The spin of six strongly repelling electrons on a seven-site cluster with 15 bonds

The seven sites have one orbital each, and the 15 bonds are 1–2–…–7, 1–4, 1–6, 2–4, 2–5, 2–6, 2–7, 3–6, 4–6 and 4–7. The Hamiltonian is H = −t Σ hᵢⱼ + U Σ nᵢ↑nᵢ↓, where hᵢⱼ = Σσ (c†ᵢσ cⱼσ + h.c.) hops along a bond. Here t = 1, so energies are in units of t.

This finite Hubbard model holds six electrons, and E(S) is its lowest energy with total spin S. Which spin does the ground state have at large U, and from which U on can that be proved?

Each U that suffices for the proof is rounded up, as are bounds marked ≤. Ratios come from the printed numbers.

The one-electron levels are −4.60555, 0 (three times), 1 (twice) and 2.60555. The fully polarized state fills the lowest six, for an energy of −2.6056 at any U. There is one hole, and the product of the matrix elements −t is negative around the loop through sites 1, 2 and 4, so Nagaoka's sign condition fails. Let T be the hopping, P project on states with no doubly occupied site, and Q = 1 − P. At U = ∞ only PTP is left.

S | multiplets in P | in Q | lowest of T | lowest of PTP
0 | 35 | 455 | −9.2111 | −2.5616
1 | 63 | 525 | −9.2111 | −2.7913
2 | 35 | 105 | −8.2111 | −3.0000
3 | 7 | 0 | −2.6056 | −2.6056

The quintet wins at U = ∞, and since that state feels no repulsion, its energy E* ≈ −3.0000 is an upper bound at every U. For another spin, let γ be the height of PTP above E*, and κ the depth of T below E*, so that Q(H − E*)Q ≥ U − κ. With B = QTP, the Schur complement shows that this spin lies above E* once U > κ + ‖B(PTP − E*)⁻¹B†‖, and more crudely once U > κ + ‖B‖²/γ. For S = 1 the crude value is about 6.2111 + 28.00/0.2087. Keeping all of QHQ gives the exact U at which the spin passes E*. Each value is rounded up and verified (0.6 s in all), and covers every larger U. S = 3 has no states in Q, and stays above E*.

S | κ | γ | ‖B‖² | U that suffices: crude | with the resolvent | with all of QHQ
0 | 6.2111 | 0.4384 | 28.00 | 70.1 | 59.1 | 51.2
1 | 6.2111 | 0.2087 | 28.00 | 141 | 136 | 128

So the ground state is a quintet for every U ≥ 128. The crude test asks for 1.10 times that, and the resolvent for 1.06 times. The quintet's own energy is lower at finite U, and an upper bound found at one U holds for all smaller U. Using it in place of E* extends the proof a step at a time.

from U | E(2) ≤ | first other spin to reach it | proved down to U
128 | −3.1454 | 1 | 74.3
74.3 | −3.2497 | 1 | 57
57 | −3.3247 | 1 | 48.7
48.7 | −3.3793 | 1 | 44
44 | −3.4191 | 1 | 41.1
41.1 | −3.4482 | 1 | 39.2
39.2 | −3.4695 | 1 | 37.9

Together these prove S = 2 for all U ≥ 37.9, and one more step would gain under 3%. Uncertified values of E(S) − E*, for the spins that depend on U, are:

U | S = 0 | S = 1 | S = 2
5 | −2.466 | −2.957 | −2.783
10 | −1.419 | −1.896 | −1.688
20 | −0.612 | −1.004 | −0.901
50 | −0.010 | −0.311 | −0.370
100 | 0.210 | −0.056 | −0.186
200 | 0.323 | 0.075 | −0.093
500 | 0.392 | 0.155 | −0.037

Other electron numbers N < 7 go the same way.

N | E* | other S | κ | γ | ‖B‖² | U with the resolvent | with all of QHQ
2 | −7.3975 (S = 0) | 1 | −2.7920 | 2.7920 | 0.00 | 0 | 0
3 | −6.9122 (S = 1/2) | 3/2 | −2.3067 | 2.3067 | 0.00 | 0 | 0
4 | −6.5068 (S = 0) | 1 | 2.7043 | 0.2166 | 22.16 | 84.6 | 77
4 | the same | 2 | −1.9013 | 1.9013 | 0.00 | 0 | 0
5 | −5.1623 (S = 3/2) | 1/2 | 4.0488 | 0.3339 | 26.17 | 67.5 | 60.2
5 | the same | 5/2 | −1.5568 | 1.5568 | 0.00 | 0 | 0